Local-energy lower bounds in the singlet M = 0⁻ sector of charges −1, −1, +2 with masses 1, 1, ∞ in a plane

Particles 1, 2 and 3 have charges −1, −1, +2 and masses 1, 1, ∞, and move in a continuous plane, with 1/r potentials. The first two are identical, with spin ½. With ħ = 1,
H = p₁²/2 + p₂²/2 − 2/r₁ − 2/r₂ + 1/r₁₂,
where r₁ and r₂ are measured from particle 3.
The singlet M = 0⁻ sector has angular momentum 0, odd parity under reflection and symmetry in the positions of 1 and 2. It has no s orbitals, so its continuum starts at E∞ = −8/9, the 2p energy of the pair (1, 3). Bound the bottom E₁ of its spectrum from below without knowing any higher level, with gaps relative to the binding energy B = E∞ − E₁.

Bounds and the final range are rounded outwards (lower ends down, upper ends up). Gaps come from the printed numbers.

Barta's inequality. Every function of the sector is A times a function of r₁, r₂, r₁₂, with A = x₁y₂ − y₁x₂. Exchange symmetry forces a node on r₁ = r₂. Take φ = N exp(−S) with N = A(r₂² − r₁²), which needn't be normalizable. Writing ψ = φf gives ⟨H⟩ = ∫ |φ|² Σᵢ|∇ᵢf|²/(2mᵢ) + ⟨Hφ/φ⟩, so E₁ is at least the infimum of the local energy Hφ/φ = V + Σᵢ(ΔᵢS − |∇ᵢS|² + 2∇ᵢS·∇ᵢN/N)/(2mᵢ), as the kinetic energy annihilates N. The poles of the potential V cancel if S's slope in each distance is exactly that pair's reduced mass times its attraction, divided by ½ (in a plane) plus the order of N's zero where that pair meets, here 1 × 2/1.5 and −0.5 × 1/2.5. That gives S₀ = (4/3)r₁ + (4/3)r₂ − 0.2r₁₂ and, with θᵢ the angle at particle i,
Hφ/φ = −409/225 + (4/15) cos θ₁ + (4/15) cos θ₂ + (8/3)/(r₁ + r₂),
whose last term is positive and vanishes far out. The rest is least on a straight line, since a stationary triangle would need all three cosines' coefficients to share a strict sign. With particle 1, 2 or 3 in the middle it is −409/225, −409/225 or −289/225, so E₁ ≥ −409/225. Dropping the repulsion gives −272/225, which is better. From above, 142 Hylleraas terms give E₁ ≤ −1.003293, which sets the scale B ≈ 0.1144.

Cubic corrections. Take S = S₀ + P/(ℓ² + r₁² + r₂²) with ℓ = 10, where the cubic P leaves those slopes unchanged wherever two particles meet. Hφ/φ is concave in P, so the best P solves a convex problem. Its terms were dropped one at a time, always the one least missed on a sample of triangles. The table admits them in the reverse order, and gives the best bound so far:
term added | E₁ ≥ | gap/B
(r₁³ + r₂³) | −1.576 | 5.0
(r₁ + r₂)(r₁r₂ − r₁₂²) | −1.318 | 2.8
r₁₂² | −1.254 | 2.2
r₁₂³ | −1.142 | 1.2
(r₁² + r₂²) | −1.129 | 1.1
[r₁r₂(r₁ + r₂ − r₁₂) + r₁₂(r₁² + r₂²)/2] | −1.127 | 1.1
With all the terms, ℓ = 2 gives −1.218, ℓ = 6 gives −1.149 and ℓ = 30 gives −1.169.

Certificates. Clearing denominators turns Hφ/φ − E into a polynomial of degree 12, and its Bernstein coefficients are checked to be nonnegative on boxes of size and shape that cover all triangles, however large. With P's coefficients rounded, which can cost a little,
P = −0.66(r₁³ + r₂³) proves E₁ ≥ −1.576;
P = −0.61(r₁³ + r₂³) − 0.092(r₁ + r₂)(r₁r₂ − r₁₂²) proves E₁ ≥ −1.32;
P = 1.24r₁₂² − 0.923(r₁³ + r₂³) − 0.145r₁₂³ − 0.245(r₁ + r₂)(r₁r₂ − r₁₂²) proves E₁ ≥ −1.142. On a few triangles, the local energy of S₀ compares as follows with that for the last P, whose three parts use the unrounded slopes:
r₁, r₂, r₁₂ | Hφ/φ for S₀ | S's three slopes | V | terms linear in S | quadratic term | Hφ/φ
3, 6, 6 | −1.22 | 1.15, 0.728, −0.0229 | −0.83 | 0.71 | −0.91 | −1.03
3, 6, 9 | −0.99 | 1.20, 0.758, −0.0153 | −0.89 | 0.76 | −0.98 | −1.11
3, 15, 18 | −1.14 | 1.39, 0.266, −0.0130 | −0.744 | 0.711 | −0.983 | −1.016
6, 9, 12 | −1.22 | 0.979, 0.534, 0.0549 | −0.47 | 0.22 | −0.69 | −0.94
6, 30, 30 | −1.46 | 1.39, 0.253, 0.00473 | −0.37 | 0.35 | −1.00 | −1.02
9, 12, 15 | −1.32 | 0.861, 0.478, 0.0882 | −0.32 | 0.10 | −0.57 | −0.79

What holds the cubic bound down at ℓ = 10. The dual optimum (uncertified) is a distribution over the triangles where Hφ/φ is least, here with r₁ ≤ r₂. Each row merges nearby triangles and shows the heaviest:
weight | r₁, r₂, r₁₂
32% | 0.74, 4.52, 3.78 (flat)
29% | 3.75, 3.75, 7.50 (flat)
20% | 26, 98, 115
19% | infinitely large, as ≈ 0 : 1.00 : 1.00 (flat)
< 1% | all others

Higher degrees. Take S = S₀ + P/(ℓ² + r₁² + r₂²)ⁿ, with P of degree 2n + 1 and ℓ from a coarse scan:
n | coefficients | ℓ | E₁ ≥ | gap/B | seconds
1 | 6 | 10 | −1.127 | 1.1 | 0.4
2 | 23 | 10 | −1.01178 | 0.074 | 2
3 | 55 | 9 | −1.00437 | 0.0094 | 10
4 | 106 | 6 | −1.003505 | 0.0019 | 60
So −1.003505 ≤ E₁ ≤ −1.003293. The binding energy lies between 0.114404 and 0.114617.